The magnetization curve of a spin-(½, 3/2) Heisenberg strip with two sites, one pentagon and one hexagon per cell

Each cell n ∈ ℤ has spins aₙ and bₙ of lengths ½ and 3/2 (ħ = 1), and

H = H₀ − h Sᶻ_total, with H₀ = Σₙ [aₙ·aₙ₊₁ + aₙ·bₙ₊₁ + bₙ·aₙ₊₂].

Bound M, the ground state's Sᶻ per cell, for h ≥ 0.

Bounds on energies, M and h are rounded outwards (lower ones down, upper ones up). Widths come from the printed bounds.

Let e(h) be the ground-state energy per cell. At h = 2, the translates of

K = a₂·a₃ + a₂·b₃ + b₁·a₃ − aᶻ₂ − aᶻ₃ − bᶻ₁ − bᶻ₃

add up to H. The cluster also holds b₂, which this operator leaves free but the sectors count. The lowest sectors of K begin at −4.5065 for total Sᶻ = ½ (46 states), −4.5065 for 3/2 (38), −4.5065 for 5/2 (25) and −4.5065 for 7/2 (13). The lowest is a root of 64λ³ + 496λ² + 1036λ + 453. So e(2) ≥ −4.507.

Below, L ≤ e comes in the same way from clusters of up to eight spins, with optimized weights. These are separate certificates, which are not printed, and L(2) = −4.05 improves on the bound from K. A matrix-product state with ⟨H₀⟩ ≤ ε and magnetization m (both rounded safely) gives e ≤ U = ε − hm, rounded up. Reversing all spins shows that M ≥ 0 for h > 0. A ground state at h is a trial state at h′, so (h′ − h)M ≤ U(h) − L(h′), and the best h′ on each side gives the last column. A cluster certificate proves M = 2 for h > 5.303.

h | ε | m | U | L | proved M
0 | −2.0635 | 0 | −2.0635 | −2.193 | within ±0.92
0.5 | −1.8924 | 1 | −2.3924 | −2.52 | 0.39 to 1.11
1 | −1.8924 | 1 | −2.8924 | −3.015 | 0.74 to 1.16
1.5 | −1.8924 | 1 | −3.3924 | −3.524 | 0.87 to 1.24
2 | −1.7254 | 1.0898 | −3.905 | −4.05 | 0.92 to 1.37
2.5 | −1.423 | 1.2231 | −4.4807 | −4.63 | 0.98 to 1.49
3 | −1.1313 | 1.3333 | −5.1312 | −5.27 | 1.08 to 1.56
3.5 | −0.6247 | 1.5 | −5.8747 | −5.972 | 1.24 to 1.60
4 | −0.6247 | 1.5 | −6.6247 | −6.711 | 1.35 to 1.69
4.5 | 0.0715 | 1.6666 | −7.4282 | −7.465 | 1.45 to 1.80
5 | 0.7927 | 1.8153 | −8.2838 | −8.327 | 1.63 to 1.94
5.5 | 1.75 | 2 | −9.25 | −9.25 | 2

The trial states stay at m ≈ 1 (1/2 of saturation) from h = 0.5 to 1.5, but with U − L up to 0.1316 there, M is held only loosely. The trial state at h = 0.5 has, averaged over n, ⟨aᶻₙ⟩ = −0.269, ⟨bᶻₙ⟩ = 1.269, ⟨aₙ·aₙ₊₁⟩ = 0.009, ⟨aₙ·bₙ₊₁⟩ = −0.951 and ⟨bₙ·aₙ₊₂⟩ = −0.951.

The trial states stay at m ≈ 3/2 (3/4 of saturation) from h = 3.5 to 4, but with U − L up to 0.0973 there, M is held only loosely. The trial state at h = 3.5 has, averaged over n, ⟨aᶻₙ⟩ = 0.055, ⟨bᶻₙ⟩ = 1.445, ⟨aₙ·aₙ₊₁⟩ = −0.340, ⟨aₙ·bₙ₊₁⟩ = −0.143 and ⟨bₙ·aₙ₊₂⟩ = −0.143.

At h = 1, the rows 0.5 and 2 give (−2.52 + 2.8924)/0.5 ≤ M ≤ (−2.8924 + 4.05)/1. That interval depends on the cluster (a run of sites in the order a₁, b₁, a₂, …) as follows.

best of up to three clusters of each length, by the sum of both L | L(0.5) | L(2) | M(1) | width, as a part of saturation | time
b₁…b₃ | −3.007 | −4.507 | 0 to 1.62 | 81% | 0.07 s
a₁…b₃ | −2.99 | −4.488 | 0 to 1.60 | 80% | 0.3 s
b₁…b₄ | −2.539 | −4.202 | 0.70 to 1.31 | 31% | 0.7 s
first table (up to 8 spins) | −2.52 | −4.05 | 0.74 to 1.16 | 21% | 3 s

The rounded table can't prove an exactly flat plateau, but it limits how wide one can be. A state of magnetization M has ⟨H₀⟩ ≥ L + hM for every row of the first table. To be a ground state it must lie at or below every trial energy, which is possible only between the fields listed here for chosen values of M.

M | ⟨H₀⟩ ≥ | lowest h | highest h
0 | −2.193 | 0 | (−1.8924 + 2.193)/1 ≤ 0.31
1 | −2.015 | (−2.015 + 2.0635)/1 ≥ 0.04 | (−1.1313 + 2.015)/(1.3333 − 1) ≤ 2.66
3/2 | −0.711 | (−0.711 + 1.423)/(1.5 − 1.2231) ≥ 2.57 | (0.0715 + 0.711)/(1.6666 − 1.5) ≤ 4.70